One electron in CH₂⁷⁺, with neighbouring nuclei 0.8 bohr apart

Nuclei of charges 1, 6 and 1 are fixed in that order on a line, 0.8 bohr apart. In atomic units and in the continuum, an electron has h = −∇²/2 − Σ Zₖ/rₖ. Bound its lowest level E.

Final and intermediate bounds are rounded outwards (lower ones down, upper ones up), with their coefficients rounded in the safe direction. Gaps come from the printed bounds.

1. The united atom. With kinetic shares 1/8, 3/4, 1/8, h is an average of atoms of charge 8, so E ≥ −8²/2 = −32.

2. One function on each nucleus. With K = (κ² − ∇²)/2, each 1/rₖ is K/κ on e^(−κrₖ) and at most K/(2κ) on its K-orthogonal complement (Coulomb Sturmians). In K's inner product their normalized overlap is S = (1 + κd)e^(−κd) at distance d. So h's nth level is at least −κ²/2 if Σ Zₖ + λₙ ≤ 2κ, where λₙ is the nth largest eigenvalue of SₖₗZₗ.
At κ = 7.02, S is at most 0.0241 (d = 0.8) and 0.0002 (d = 1.6), and λ₁ is at most the largest row sum with the weights 0.029, 1, 0.029:
nuclei 1 and 3: 1 + (6·0.0241 + 0.029·0.0002)/0.029 ≤ 5.987
nucleus 2: 6 + 0.058·0.0241 ≤ 6.002
As 8 + 6.002 ≤ 2·7.02, E ≥ −7.02²/2 ≥ −24.65.

3. A ball around each nucleus. For any vector field F, −∇² ≥ div F − F². Take F outward, of size Z(1 − x²) with x = r/a, in disjoint balls of radius a, and zero outside. In a ball that leaves the potential −W, with W ≤ Z²(1 − x²)²/2 + 2Zx/a + Σ Zₖ/(dₖ − ax), summed over the other nuclei at distances dₖ. That sum is convex, so it lies below its chord. The resulting quartic is convex for x ≥ 0.6, and below that x² − x⁴/2 ≥ 0.82x². Outside the balls the attraction is harmonic, so it peaks on a surface, where it's below W. Hence E ≥ −max W.
Nuclei 1 and 3, a = 0.24: the chord runs from 6/0.8 + 1/1.6 = 8.125 to 6/0.56 + 1/1.36 ≤ 11.45, so
W ≤ 8.625 + 11.66x − x² + x⁴/2 ≤ max(8.625 + 0.6·11.66 − 0.36·0.82, 19.785) ≤ 19.79.
Nucleus 2, a = 0.56: the chord runs from 2/0.8 = 2.5 to 2/0.24 ≤ 8.334, so
W ≤ 20.5 + 27.27x − 36x² + 18x⁴ ≤ max(20.5 + 27.27²/(4·29.52), 29.77) = 29.77.
So E ≥ −29.77.

4. A trial state. Put e^(−s) at nucleus 2, with s = 6r. Its kinetic energy is (1/2)·6², and its potential is 6·v(s), with v = 1/s − (1/s + 1)e^(−2s).
Charge 6 at the centre: v = 1.
Charge 2 at distance 0.8: s = 4.8 and v ≥ 0.20825.
So E ≤ (1/2)·6² − 6·(6 + 2·0.20825) ≤ −20.49.

Result: −24.65 ≤ E ≤ −20.49. Relative to the trial state's total binding, 20.49, the gaps are 56.2% (united atom), 20.3% (Sturmians) and 45.3% (balls). The nuclei repel by 12/0.8 + 1/1.6 ≥ 15.62, so the total is at least −9.03, above the −18 of separated nuclei.

Second case. Nuclei of charges 1, 6 and 1 are fixed in that order on a line, 1.2 bohr apart.

1. The united atom. As in the last case.

2. A ball around each nucleus.
Nuclei 1 and 3, a = 0.36: the chord runs from 6/1.2 + 1/2.4 ≤ 5.417 to 6/0.84 + 1/2.04 ≤ 7.634, so
W ≤ 5.917 + 7.773x − x² + x⁴/2 ≤ max(5.917 + 0.6·7.773 − 0.36·0.82, 13.19) = 13.19.
Nucleus 2, a = 0.84: the chord runs from 2/1.2 ≤ 1.667 to 2/0.36 ≤ 5.556, so
W ≤ 19.667 + 18.18x − 36x² + 18x⁴ ≤ max(19.667 + 18.18²/(4·29.52), 19.847) ≤ 22.47.
So E ≥ −22.47.

3. A trial state. Put e^(−s) at nucleus 2, with s = 6r. Its kinetic energy is (1/2)·6², and its potential is 6·v(s), with v = 1/s − (1/s + 1)e^(−2s).
Charge 6 at the centre: v = 1.
Charge 2 at distance 1.2: s = 7.2 and v ≥ 0.13888.
So E ≤ (1/2)·6² − 6·(6 + 2·0.13888) ≤ −19.66.

Result: −22.47 ≤ E ≤ −19.66. Relative to the trial state's total binding, 19.66, the gaps are 62.8% (united atom) and 14.3% (balls). The nuclei repel by 12/1.2 + 1/2.4 ≥ 10.41, so the total is at least −12.06, above the −18 of separated nuclei.

Third case. Nuclei of charges 1, 6 and 1 are fixed in that order on a line, 1.65 bohr apart.

1. The united atom. As in the last case.

2. A ball around each nucleus.
Nuclei 1 and 3, a = 0.495: the chord runs from 6/1.65 + 1/3.3 ≤ 3.940 to 6/1.155 + 1/2.805 ≤ 5.552, so
W ≤ 4.44 + 5.653x − x² + x⁴/2 ≤ max(4.44 + 0.6·5.653 − 0.36·0.82, 9.593) ≤ 9.60.
Nucleus 2, a = 1.155: the chord runs from 2/1.65 ≤ 1.213 to 2/0.495 ≤ 4.041, so
W ≤ 19.213 + 13.22x − 36x² + 18x⁴ ≤ max(19.213 + 13.22²/(4·29.52), 14.433) ≤ 20.70.
So E ≥ −20.7.

3. A trial state. Put e^(−s) at nucleus 2, with s = 6r. Its kinetic energy is (1/2)·6², and its potential is 6·v(s), with v = 1/s − (1/s + 1)e^(−2s).
Charge 6 at the centre: v = 1.
Charge 2 at distance 1.65: s = 9.9 and v ≥ 0.10101.
So E ≤ (1/2)·6² − 6·(6 + 2·0.10101) ≤ −19.21.

Result: −20.7 ≤ E ≤ −19.21. Relative to the trial state's total binding, 19.21, the gaps are 66.6% (united atom) and 7.8% (balls). The nuclei repel by 12/1.65 + 1/3.3 ≥ 7.57, so the total is at least −13.13, above the −18 of separated nuclei.